Certifying the spin gap of a ring of 7 sites in the Hubbard model

The seven sites have one orbital each, and the seven bonds are 1–2–…–7 and 1–7. The Hamiltonian is H = −t Σ hᵢⱼ + U Σ nᵢ↑nᵢ↓, where hᵢⱼ = Σσ (c†ᵢσ cⱼσ + h.c.) hops along a bond. Here t = 1 and U = 1, so energies are in units of t.

For six electrons in this finite lattice model, E(S) is the lowest energy with total spin S. Which spin lies lowest, and by how much?

Bounds are rounded outwards (lower ones down, upper ones up). Gaps and percentages come from the rounded numbers.

The one-electron levels are −2, −1.247 (twice), 0.445 (twice) and 1.802 (twice), so six free electrons close a shell below a gap of 1.692.

S | multiplets | free electrons | E(S) ≤ (numerical eigenvector)
0 | 490 | −8.99 | −7.809
1 | 588 | −7.30 | −6.267
2 | 140 | −5.60 | −4.942
3 | 7 | −1.80 | −1.801

The trial states suggest Δ = E(1) − E(0) ≈ 1.542, but a positive lower bound on Δ needs a lower bound on E(1) above −7.809. We minimize ⟨H⟩ over moments for which ⟨A†B⟩ is a positive semidefinite matrix, and verify the dual solution in interval arithmetic. The sector enters as ⟨A†Z⟩ = 0 for Z = Σnᵢ − 6 and the total Sᶻ − S and S⁺, which annihilate a multiplet's top state. Moments are averaged over the 14 permutations of the sites that preserve H. Rung 0 draws A and B from 1, cᵢσ, nᵢ, nᵢ↑nᵢ↓, cᵢ↑cᵢ↓ and the spins Sᵢ, and each later rung adds a family, all together with adjoints, spin-rotated images and i ↔ j.

rung | added | moments | seconds | E(0) ≥ | E(1) ≥ | Δ ≥ | Δ ≤
0 | – | 20 and 33 | 0.08 | −8.988 | −7.296 | 0.513 | 2.721
1 | nᵢ↓cᵢ↑ on the 7 sites | 26 and 45 | 0.09 | −7.875 | −6.695 | 1.114 | 1.608
2 | Sᶻᵢcⱼ↑ + S⁻ᵢcⱼ↓ on the 7 bonds | 45 and 84 | 0.1 | −7.841 | −6.500 | 1.309 | 1.574
3 | Sᶻᵢcₖ↑ + S⁻ᵢcₖ↓ on the 7 pairs i, k two bonds apart | 73 and 147 | 0.3 | −7.829 | −6.489 | 1.320 | 1.562
4 | c†ⱼ↓cᵢ↑cᵢ↓ on the 7 bonds | 107 and 217 | 0.4 | −7.827 | −6.480 | 1.329 | 1.560
5 | c†c and cc on all 21 pairs (the D, Q and G conditions) | 149 and 321 | 1.1 | −7.816 | −6.303 | 1.506 | 1.549
6 | nᵢcⱼ↑ on the 7 bonds | 187 and 397 | 1.4 | −7.814 | −6.298 | 1.511 | 1.547
7 | the spin-½ parts of c†cc, one factor per site, on the 7 connected triples | 327 and 697 | 4.8 | −7.811 | −6.291 | 1.518 | 1.544

Rung 0 is the first to prove Δ > 0, and the last bracket is 1.7% as wide as the expected gap. For the other spins, rung 0 without the condition on S⁺ gives E(S) ≥ −5.604 for all S ≥ 2. So the ground state is a singlet, and these bounds put every other spin at least 1.518 higher. Here the sectors are small enough for verified Cholesky factorizations of H − E. With the numerical eigenvectors they give −7.8100 ≤ E(0) ≤ −7.8099 and −6.2680 ≤ E(1) ≤ −6.2679, so 1.5419 ≤ Δ ≤ 1.5421. The differences of each rung's two lower bounds, 1.180, 1.341, 1.340, 1.347, 1.513, 1.516 and 1.520 from rung 1 on, are only estimates. At rung 7, a rotation-invariant mixture with only ⟨S²⟩ ≥ 2 has 327 moments and gives E(1) ≥ −6.921, a loss of 0.630. Keeping Sᶻ = 1 but dropping the condition on S⁺ gives −6.291, with no loss at these digits.

Some uncertified moments at rung 7, beside the symmetry-averaged trial states', are:

moment | S = 0, optimum | S = 0, trial | S = 1, optimum | S = 1, trial
⟨Sᶻ₁⟩ | 0.000 | 0.000 | 0.143 | 0.143
⟨h₁₂⟩ | 1.269 | 1.269 | 1.023 | 1.026
electrons per orbital at −2.000 | 1.989 | 1.989 | 1.981 | 1.984
electrons per orbital at −1.247 | 1.984 | 1.984 | 1.488 | 1.490
electrons per orbital at 0.445 | 0.012 | 0.012 | 0.503 | 0.501
electrons per orbital at 1.802 | 0.009 | 0.009 | 0.018 | 0.016

For other values of U the first rungs give these lower bounds on Δ.

U | E(0) ≤ | E(1) ≤ | difference | rung 1 | rung 2 | rung 3 | rung 4 | rung 5 | rung 6 | rung 7
−8 | −26.281 | −20.561 | 5.720 | 4.220 | 4.615 | 4.766 | 4.845 | 5.252 | 5.326 | 5.397
−2 | −12.023 | −9.982 | 2.041 | 1.310 | 1.406 | 1.460 | 1.525 | 1.931 | 1.943 | 1.965
2 | −6.837 | −5.464 | 1.373 | 0.622 | 0.970 | 0.993 | 1.011 | 1.254 | 1.267 | 1.290
4 | −5.433 | −4.384 | 1.049 | −0.094 | 0.450 | 0.487 | 0.520 | 0.748 | 0.785 | 0.840
8 | −4.014 | −3.340 | 0.674 | −0.766 | −0.066 | −0.004 | 0.045 | 0.166 | 0.288 | 0.369
16 | −3.057 | −2.661 | 0.396 | −1.139 | −0.378 | −0.268 | −0.224 | −0.168 | 0.098 | 0.146